A ladder of bounds on the lowest ¹Σ⁺, ³Σ⁺ and ³Π levels of BHeH⁶⁺ (line, R = 1 bohr)

Two electrons move in the continuum around fixed nuclei: He, B and H lie on a line in that order, with spacing R, where R = 1. In atomic units Ĥ = h₁ + h₂ + 1/r₁₂, with h = −∇²/2 − 2/r_He − 5/r_B − 1/r_H. Energies omit the nuclear repulsion, 5/1 + 10/1 + 2/2 = 16. The point group is C∞v, of whose rotations about the z axis only multiples of 45° are used to sort the states. In each of the sectors ¹Σ⁺ (totally symmetric), ³Σ⁺ and ³Π (transforming like x), the levels are E₀ ≤ E₁ ≤ …, with each multiplet counted once. Enclose E₀.

Bounds are rounded outwards (lower ones and ρ down, upper ones up). Percentage gaps come from the printed numbers.

The simplest bound unites the centres. With the hydrogen-like g_A = −∇²/2 − 8/r_A, h = (1/4)g_He + (5/8)g_B + (1/8)g_H, so dropping the repulsion and filling each g's shells gives at least −64 for singlets (1s²) and −40 for triplets (1s 2s). The states of h below −2.6 are counted by the eigenvalues above 1 of its Birman–Schwinger kernel. Expanding that in 1518 Sturmians, with a bound on the rest, shows that eigenvalue number 15 is at most 0.947, so there are only 14: 6×σ + 3×π + δ. Gaussian orbitals |i⟩ approximate those, and 6×σ + 3×π + δ more, marked °, allow for correlation. Bounds on their residuals prove h ≥ Σ eᵢ|i⟩⟨i| − 2.6(1 − P), where P projects on all 28. These are the main ones used below, with their radius about the centre of charge, their mean inverse distance from each kind of centre (which shows where they sit) and their e:

orbital | √⟨r²⟩ | ⟨1/r_He⟩ | ⟨1/r_B⟩ | ⟨1/r_H⟩ | e
1σ | 0.366 | 1.01 | 4.99 | 0.99 | −15.511
2σ | 0.926 | 2.24 | 1.31 | 0.65 | −7.263
3σ | 1.15 | 0.67 | 1.40 | 1.58 | −5.733
1π | 0.954 | 0.89 | 1.39 | 0.80 | −5.608
4σ | 1.3 | 1.14 | 1.00 | 0.81 | −4.004
2π | 1.5 | 0.83 | 0.80 | 0.69 | −3.423
5σ | 1.8 | 0.87 | 0.78 | 0.60 | −3.325
3π | 2.1 | 0.54 | 0.72 | 0.55 | −2.863
4π° | 1.5 | 0.75 | 1.15 | 0.87 | −1.157

¹Σ⁺ has 12·13/2 (σ⊗σ) + 6·7/2 (π⊗π) + 2·3/2 (δ⊗δ) = 102 configurations. ³Σ⁺ has 12·11/2 (σ⊗σ) + 6·5/2 (π⊗π) + 2·1/2 (δ⊗δ) = 82 configurations. ³Π has 12·6 (σ⊗π) + 6·2 (π⊗δ) = 84 configurations. Without repulsion a configuration has its bare energy, the sum of its e. A state with an electron outside P is only known to lie above −15.511 − 2.6 = −18.111, a ceiling on every bound from these orbitals. Bazley's projection restores part of the repulsion: by Cauchy–Schwarz, 1/r₁₂ is at least the operator that is (Q r₁₂ Q)⁻¹ on a set Q of configurations and 0 elsewhere, so that replacement lowers every level.

Alone in Q, a configuration is lifted by 1/⟨r₁₂⟩, which is less than its true ⟨1/r₁₂⟩, while the others stay at their bare energies. The lowest few are:

sector | configuration | bare | ⟨r₁₂⟩ | bare + 1/⟨r₁₂⟩ | ⟨1/r₁₂⟩
¹Σ⁺ | (1σ)² | −15.511 − 15.511 = −31.022 | 0.4387 | −28.74 | 3.12
¹Σ⁺ | 1σ 2σ | −15.511 − 7.263 = −22.774 | 0.9674 | −21.74 | 1.33
¹Σ⁺ | 1σ 3σ | −15.511 − 5.733 = −21.244 | 1.040 | −20.28 | 1.34
¹Σ⁺ | 1σ 4σ | −15.511 − 4.004 = −19.515 | 1.278 | −18.73 | 0.991
³Σ⁺ | 1σ 2σ | −15.511 − 7.263 = −22.774 | 1.020 | −21.79 | 1.13
³Σ⁺ | 1σ 3σ | −15.511 − 5.733 = −21.244 | 1.073 | −20.31 | 1.09
³Σ⁺ | 1σ 4σ | −15.511 − 4.004 = −19.515 | 1.287 | −18.74 | 0.914
³Σ⁺ | 1σ 5σ | −15.511 − 3.325 = −18.836 | 1.800 | −18.28 | 0.708
³Π | 1σ 1π | −15.511 − 5.608 = −21.119 | 0.9679 | −20.09 | 1.23
³Π | 1σ 2π | −15.511 − 3.423 = −18.934 | 1.483 | −18.26 | 0.786
³Π | 1σ 3π | −15.511 − 2.863 = −18.374 | 1.947 | −17.86 | 0.665
³Π | 1σ 4π° | −15.511 − 1.157 = −16.668 | 1.337 | −15.92 | 1.06

With Q made of all configurations of the lowest orbitals (13 s in all), each sector's first two levels are bounded as follows:

orbitals | size of Q in ¹Σ⁺ | E₀ ≥ | E₁ ≥ | size of Q in ³Σ⁺ | E₀ ≥ | E₁ ≥ | size of Q in ³Π | E₀ ≥ | E₁ ≥
1 | 1 | −28.743 | −22.774 | 0 | −22.774 | −21.244 | 0 | −21.119 | −18.934
2 | 3 | −28.716 | −21.717 | 1 | −21.794 | −21.244 | 0 | −21.119 | −18.934
3 | 6 | −28.659 | −21.715 | 3 | −21.784 | −20.305 | 0 | −21.119 | −18.934
5 | 7 | −28.653 | −21.714 | 3 | −21.784 | −20.305 | 3 | −20.079 | −18.934
8 | 13 | −28.642 | −21.701 | 7 | −21.777 | −20.304 | 8 | −20.073 | −18.374
14 | 28 | −28.615 | −21.659 | 18 | −21.746 | −20.270 | 21 | −20.034 | −18.254
21 | 61 | −28.586 | −21.600 | 46 | −21.715 | −20.260 | 50 | −20.006 | −18.202
28 | 102 | −28.300 | −21.549 | 82 | −21.685 | −20.200 | 84 | −19.956 | −18.196

For a normalized ψ of K symmetrized correlated Gaussians, λ = ⟨Ĥ⟩ is an upper bound and r = (Ĥ − λ)ψ is the residual. If λ < ρ ≤ E₁, then (Ĥ − E₀)(Ĥ − ρ) ≥ 0, which gives Temple's E₀ ≥ λ − ‖r‖²/(ρ − λ). Even with half its kinetic energy, h is certified to stay above −30. So with T the electrons' kinetic energy and any s > 0, Ĥ + c ≥ (T + s)/2 for c = 60 + s/2. Dividing the product by Ĥ + c discounts the residual's short wavelengths, and gives the weighted bound E₀ ≥ λ − μ(ρ + c)/(ρ − λ) for a certified μ ≥ 2⟨r|(T + s)⁻¹|r⟩. Both norms are rounded up far enough to cover the rounding of λ.

¹Σ⁺ has ρ = −21.549, s = 20 and c = 70:

K | λ | ‖r‖² | μ | Temple's bound | weighted bound | seconds
2 | −27.513 | 299 | 1.11 | −77.7 | −36.531 | 0.08
4 | −27.906 | 207 | 0.304 | −60.5 | −30.223 | 0.1
8 | −28.026 | 104 | 0.0639 | −44.1 | −28.505 | 0.3
16 | −28.0511 | 57.5 | 0.0116 | −36.90 | −28.1376 | 0.7
32 | −28.05561 | 20.5 | 0.00123 | −31.21 | −28.06477 | 1.5
64 | −28.056074 | 7.12 | 0.000109 | −29.16 | −28.056886 | 4.0
128 | −28.0561132 | 3.36 | 7.65×10⁻⁶ | −28.573 | −28.0561702 | 11

In the last row ρ − λ = 6.5071132, so the weighted bound subtracts 7.65×10⁻⁶·48.451/6.5071132 ≤ 0.0000570.

³Σ⁺ has ρ = −20.2, s = 20 and c = 70:

K | λ | ‖r‖² | μ | Temple's bound | weighted bound | seconds
4 | −21.392 | 138 | 0.308 | −137.2 | −34.260 | 0.2
8 | −21.567 | 96.9 | 0.147 | −92.5 | −26.923 | 0.4
16 | −21.650 | 57.5 | 0.0399 | −61.4 | −23.021 | 0.9
32 | −21.668 | 28.2 | 0.00625 | −40.9 | −21.881 | 1.7
64 | −21.6714 | 13.0 | 0.000764 | −30.51 | −21.6973 | 4.1
128 | −21.67176 | 4.00 | 5.72×10⁻⁵ | −24.39 | −21.67370 | 12
256 | −21.671788 | 2.17 | 8.86×10⁻⁶ | −23.15 | −21.672088 | 44

In the last row ρ − λ = 1.471788, so the weighted bound subtracts 8.86×10⁻⁶·49.8/1.471788 ≤ 0.000300.

³Π has ρ = −18.196, s = 20 and c = 70 (its Gaussians also reach ³Φ, which Bazley's bound puts above −18.111):

K | λ | ‖r‖² | μ | Temple's bound | weighted bound | seconds
4 | −19.791 | 126 | 0.229 | −98.8 | −27.229 | 0.3
8 | −19.899 | 63.0 | 0.0574 | −56.9 | −21.646 | 0.8
16 | −19.930 | 29.8 | 0.0125 | −37.2 | −20.304 | 1.6
32 | −19.9371 | 13.5 | 0.00208 | −27.70 | −19.9990 | 3.6
64 | −19.9379 | 6.55 | 0.000359 | −23.70 | −19.9486 | 8.7
128 | −19.93809 | 3.05 | 6.66×10⁻⁵ | −21.69 | −19.94008 | 23
256 | −19.938111 | 2.73 | 2.24×10⁻⁵ | −21.51 | −19.938778 | 71

In the last row ρ − λ = 1.742111, so the weighted bound subtracts 2.24×10⁻⁵·51.804/1.742111 ≤ 0.000667.

Here are the lower bounds together. In brackets is each one's gap to the best upper bound, relative to the ionization energy (the ion's ground energy, from a separate trial function, less this level's upper bound: −15.508 + 28.056 = 12.548 for ¹Σ⁺, −15.508 + 21.671 = 6.163 for ³Σ⁺, −15.508 + 19.938 = 4.430 for ³Π).

method | ¹Σ⁺ | ³Σ⁺ | ³Π
united centres | −64 (286%) | −40 (297%) | −40 (453%)
bare | −31.022 (24%) | −22.774 (18%) | −21.119 (27%)
Bazley, one configuration | −28.743 (5.5%) | −21.794 (2.0%) | −20.086 (3.3%)
Bazley, 28 orbitals | −28.300 (1.9%) | −21.685 (0.21%) | −19.956 (0.40%)
Temple | −28.573 (4.1%) | −23.15 (24%) | −21.51 (35%)
weighted | −28.0561702 (0.00045%) | −21.672088 (0.0049%) | −19.938778 (0.015%)
E₀ ∈ | [−28.0561702, −28.0561132] | [−21.672088, −21.671788] | [−19.938778, −19.938111]

³Σ⁺ − ¹Σ⁺ is in [6.3840252, 6.3843822], and the first row whose bound on ³Σ⁺ proves that order is "bare". ³Π − ¹Σ⁺ is in [8.1173352, 8.1180592], and the first row whose bound on ³Π proves that order is "bare". Adding 16 for the centres puts ¹Σ⁺ above −12.057, at least 9.915 above separated ground-state B³⁺ + He²⁺ + H⁺ (at most −(5 − 5/16)² ≤ −21.972, by a screened 1s² trial function). Adding 16 for the centres puts ³Σ⁺ above −5.673, at least 8.827 above separated ground-state B⁴⁺ + He⁺ + H⁺ (−25/2 − 2 = −14.5). The lowest triplet is ³Σ⁺, as the same methods give ³Π ≥ −19.938778 and at least −18.111 in every other sector. The last trial functions have these means, which are not bounds (Σ runs over the electrons, and equivalent centres are averaged):

state | kinetic energy | r₁₂ | 1/r₁₂ | Σ1/r_He | Σ1/r_B | Σ1/r_H
¹Σ⁺ | 21.956 | 0.485 | 2.804 | 2.039 | 9.351 | 1.985
³Σ⁺ | 16.418 | 1.08 | 1.066 | 3.290 | 6.194 | 1.608
³Π | 15.433 | 1.07 | 1.121 | 1.880 | 6.194 | 1.759